Local energies of the spin-(1, 3/2) XY chain with a staggered field along z

Each cell n ∈ ℤ has spins aₙ and bₙ of lengths 1 and 3/2 (ħ = 1), and

H = Σₙ [−aˣₙbˣₙ − bˣₙaˣₙ₊₁ − 0.75 (aʸₙbʸₙ + bʸₙaʸₙ₊₁) + 0.1 aᶻₙ − 0.1 bᶻₙ].

Bound the ground-state energy per cell, e, by Barta's inequality with Jastrow functions.

Bounds are rounded outwards (lower ones down, upper ones and ⟨H⟩ up). Gaps come from the printed bounds.

No off-diagonal element in the z basis is positive. The ground state is then nonnegative, so for any ψ > 0, e is an average of the local energy Hψ/ψ per cell over configurations, and at least its minimum. For spins of length s and z component m, put ψ = φ Π √binomial(2s, s + m). A step from m to m ± 1 then contributes s ∓ m in place of a square root. A pattern lists the sites in the order a₁, b₁, a₂, … and repeats. In patterns, +, 0 and − are m = 1, 0 and −1. Single and double arrows are m = ±½ and ±3/2.

For φ = 1 the local energy is −0.8 on +⇑, −2.2 on +↑, −3.6 on +↓, −5 on +⇓, −5.5 on −⇑ and −3.9 on −↑, and a search of all patterns finds nothing lower than −5.5.

For φ = Πₙ u^(aᶻₙ) v^(bᶻₙ) w^((aᶻₙ)²) t^((bᶻₙ)²), lowering aᶻₙ and lowering bᶻₙ multiplies φ by u⁻¹ v⁻¹ w^(−2aᶻₙ + 1) t^(−2bᶻₙ + 1); lowering aᶻₙ and raising bᶻₙ, by u⁻¹ v w^(−2aᶻₙ + 1) t^(2bᶻₙ + 1); lowering bᶻₙ and lowering aᶻₙ₊₁, by u⁻¹ v⁻¹ w^(−2aᶻₙ₊₁ + 1) t^(−2bᶻₙ + 1); lowering bᶻₙ and raising aᶻₙ₊₁, by u v⁻¹ w^(2aᶻₙ₊₁ + 1) t^(−2bᶻₙ + 1) (with the values before the move).

pattern | local energy | at u = 16/15, v = 9/8, w = 16/15, t = 13/11
+⇑ | −0.05 − 0.75u⁻¹v⁻¹w⁻¹t⁻² | −0.4695
+↑ | 0.05 − 0.5u⁻¹v⁻¹w⁻¹ − 1.75u⁻¹vw⁻¹t² | −2.7574
+↓ | 0.15 − 0.25u⁻¹v⁻¹w⁻¹t² − 3.5u⁻¹vw⁻¹ | −3.5835
+⇓ | 0.25 − 5.25u⁻¹vw⁻¹t⁻² | −3.4667
0↑ | −0.05 − 0.25u⁻¹v⁻¹w − 0.875u⁻¹vwt² − 1.75uv⁻¹w − 0.125uvwt² | −3.6404
0↓ | 0.05 − 0.125u⁻¹v⁻¹wt² − 1.75u⁻¹vw − 0.875uv⁻¹wt² − 0.25uvw | −3.6299
−⇑ | −0.25 − 5.25uv⁻¹w⁻¹t⁻² | −3.5912
−↑ | −0.15 − 3.5uv⁻¹w⁻¹ − 0.25uvw⁻¹t² | −3.65393

Each piece of the local energy depends on at most two consecutive spins, so a configuration is a path through overlapping words, and the lowest is a cycle. The table shows a few, including the lowest from a search of them all, the pattern −↑, so e ≥ −3.6540.

A matrix-product state of bond dimension 32 gives e ≤ −3.127. Each row below optimizes one factor for every product of z components of its type. Distances count places in the order above. The factors printed above were simplified, so a row of the same type can do better. A gap is the distance to −3.127 as a fraction of |e| ≈ 3.127.

products | factors | e ≥ | gap | some lowest patterns | ⟨H⟩ in ψ | time
one site, degree ≤ 2 | 4 | −3.614 | 16% | +↓, 0↑, 0↓ | −2.887 | 0.02 s
pairs, distance ≤ 1 | 6 | −3.323 | 6.3% | 0↑0↓, +↑−↑+⇓, +↓−⇑−↓ | −3.085 | 0.03 s
pairs, distance ≤ 2 | 8 | −3.241 | 3.6% | −⇑, +↓+⇓, 0↑0↓ | −3.111 | 0.1 s
pairs, distance ≤ 3 | 10 | −3.207 | 2.6% | −⇓, 0↑0↓, +↑−⇑−⇑−↓ | not computed | 0.8 s
degree ≤ 4, distance ≤ 1 | 15 | −3.310 | 5.9% | +⇑−⇓, +↑−↓, +↓−↑ | −3.088 | 0.3 s

So local energies and that state give −3.207 ≤ e ≤ −3.127. The lower bound comes from the optimized factors of the row “pairs, distance ≤ 3”, by a separate certificate that is not printed. For comparison, locally translation-invariant density matrices on four spins give e ≥ −3.145 (0.1 s), a gap of 0.018, which is 4.4 times narrower than the 0.080 of local energies. Altogether, with those density matrices, −3.145 ≤ e ≤ −3.127.